Closed walks for free fermions on an infinite decorated chain of three sites per cell

Each site has one fermion mode, and the number of particles is free. H is the sum of h over all shifts of the site numbers by multiples of 3. Enclose the ground-state energy per cell, e₀, for
  (a) h = (c₁†c₂ + c₁†c₄ + c₂†c₃ + c₂†c₅ + c₂†c₆ − c₃†c₄ + h.c.)
  (b) h = (−c₁†c₂ + c₁†c₄ + c₂†c₃ − c₂†c₅ + c₂†c₆ − c₃†c₄ + h.c.) + 2c₁†c₁ + 2c₂†c₂ + 2c₃†c₃
  (c) h = (−c₁†c₂ − 2c₁†c₄ − c₂†c₃ − c₂†c₅ − 2c₂†c₆ − 2c₃†c₄ + h.c.) + c₁†c₁ + c₂†c₂ − c₃†c₃

Bounds, including intermediate ones, are rounded outwards (lower ones down, upper ones up). Percentages come from the rounded numbers as printed.

(a) Let T be the one-particle matrix, with traces per cell. Filling its negative levels gives e₀ = (tr T − S)/2, with S = tr |T|. S is bounded through the traces of powers of T, which are sums over closed walks. Here tr T = 0. Applied to each site's unit vector, T, T² and T³ give the nonzero amplitudes (with × marking repeats)
  site 1: {−1, 1 ×3}, {−1 ×2, 1 ×4, 2, 4}, {−4, −2, −1 ×5, 1 ×6, 2, 3, 7 ×2, 8}
  site 2: {1 ×5}, {−1, 1 ×8, 2, 5}, {−2, −1 ×2, 1 ×7, 2 ×2, 3, 4, 5, 7, 8, 9 ×2}
  site 3: {−1, 1 ×2}, {−1, 1 ×6, 3}, {−4, −1 ×3, 1 ×3, 2 ×6, 5, 7}
Their squared norms add up to tr T² = 4 + 5 + 3 = 12, tr T⁴ = 26 + 38 + 16 = 80 and tr T⁶ = 206 + 346 + 120 = 672. By Hölder's inequality, √((tr T²)³/tr T⁴) ≤ S ≤ √(n tr T²) for n sites. That is √(12³/80) ≤ S ≤ √(3·12), or 4.6475 ≤ S ≤ 6.

By the rows' sums of absolute values, every level has a size x between 0 and 5. Sum over the levels a polynomial that is nonnegative there, and whose only odd power is x:
  (x − 2)²(5 − x)(x + 9) = −x⁴ + 57x² − 196x + 180, so S ≤ (−80 + 57·12 + 180·3)/196 = 286/49 ≤ 5.8368
  (x² − 5x + 5)²(x² + 10x + 30) = x⁶ − 35x⁴ + 575x² − 1250x + 750, so S ≤ (672 − 35·80 + 575·12 + 750·3)/1250 = 5.6176
  x(2x − 5)²(5 − x)(8x² + 80x + 225) = −32x⁶ + 1300x⁴ − 18125x² + 28125x, so S ≥ (32·672 − 1300·80 + 18125·12)/28125 ≥ 4.8001
Finally, e₀ = −S/2.

Hence −2.8088 ≤ e₀ ≤ −2.4000, a gap of 17% of the upper bound's depth below the spectrum's mean (at 0). A grid of wavevectors gives −2.725 (uncertified).

(b) Here tr T = 6. Applied to each site's unit vector, T, T² and T³ give the nonzero amplitudes
  site 1: {−1 ×2, 1 ×2, 2}, {−4 ×2, −2, −1 ×4, 1 ×2, 4 ×2, 8}, {−18 ×2, −13, −7 ×4, −1 ×3, 1 ×2, 7 ×2, 19 ×2, 32}
  site 2: {−1 ×3, 1 ×2, 2}, {−4, −3 ×2, −1 ×3, 1 ×2, 3 ×2, 9}, {−18, −13 ×2, −7 ×2, −4, −1 ×4, 1 ×2, 2, 5 ×2, 13 ×2, 34}
  site 3: {−1, 1 ×2, 2}, {−4, −2, −1 ×3, 1 ×2, 3 ×2, 7}, {−18, −13, −7 ×2, −4, −1, 1 ×2, 2, 6 ×2, 13 ×2, 24}
So tr T² = 8 + 9 + 7 = 24, tr T⁴ = 138 + 138 + 92 = 368 and tr T⁶ = 2862 + 2330 + 1600 = 6792. By Hölder's inequality, √(24³/368) ≤ S ≤ √(3·24), or 6.1290 ≤ S ≤ 8.4853.

Now x ≤ 7:
  (2x − 5)²(7 − x)(x + 12) = −4x⁴ + 411x² − 1805x + 2100, so S ≤ (−4·368 + 411·24 + 2100·3)/1805 ≤ 8.1397
  (x² − 6x + 7)²(x² + 12x + 43) = x⁶ − 51x⁴ + 1191x² − 3024x + 2107, so S ≤ (6792 − 51·368 + 1191·24 + 2107·3)/3024 = 7643/1008 ≤ 7.5824
Finally, e₀ = (6 − S)/2.

Hence −0.7912 ≤ e₀ ≤ −0.0645, a gap of 24% of the upper bound's depth below the spectrum's mean (at 3). A grid of wavevectors gives −0.582.

(c) Here tr T = 1. Applied to each site's unit vector, T, T² and T³ give the nonzero amplitudes
  site 1: {−2 ×3, −1, 1}, {−4 ×2, −2, 2, 3, 4 ×4, 5 ×2, 14}, {−53 ×2, −41, −33, −12, −9 ×2, −8 ×3, −7, −6, −5, −3, 7, 8 ×2, 32}
  site 2: {−2, −1 ×4, 1}, {−2, 1 ×3, 2 ×2, 3 ×2, 4, 5, 9}, {−33, −27, −21, −20 ×2, −12, −9, −7 ×2, −5 ×2, −3 ×2, −2, −1 ×3, 7 ×2}
  site 3: {−2 ×2, −1 ×2}, {1, 2 ×5, 3, 4, 5, 10}, {−41, −27, −21, −17 ×2, −14, −9, −8, −7, −6 ×3, −5, −3, −2, −1}
So tr T² = 14 + 9 + 10 = 33, tr T⁴ = 359 + 155 + 171 = 685 and tr T⁶ = 10206 + 3555 + 3966 = 17727. By Hölder's inequality, √(33³/685) ≤ S ≤ √(3·33), or 7.2431 ≤ S ≤ 9.9499.

Now x ≤ 8:
  (x − 3)²(8 − x)(x + 14) = −x⁴ + 139x² − 726x + 1008, so S ≤ (−685 + 139·33 + 1008·3)/726 = 3463/363 ≤ 9.5400
  (x² − 7x + 10)²(x² + 14x + 59) = x⁶ − 68x⁴ + 2211x² − 6860x + 5900, so S ≤ (17727 − 68·685 + 2211·33 + 5900·3)/6860 = 883/98 ≤ 9.0103
Finally, e₀ = (1 − S)/2.

Hence −4.0052 ≤ e₀ ≤ −3.1215, a gap of 24% of the upper bound's depth below the spectrum's mean (at 1/2). A grid of wavevectors gives −3.863.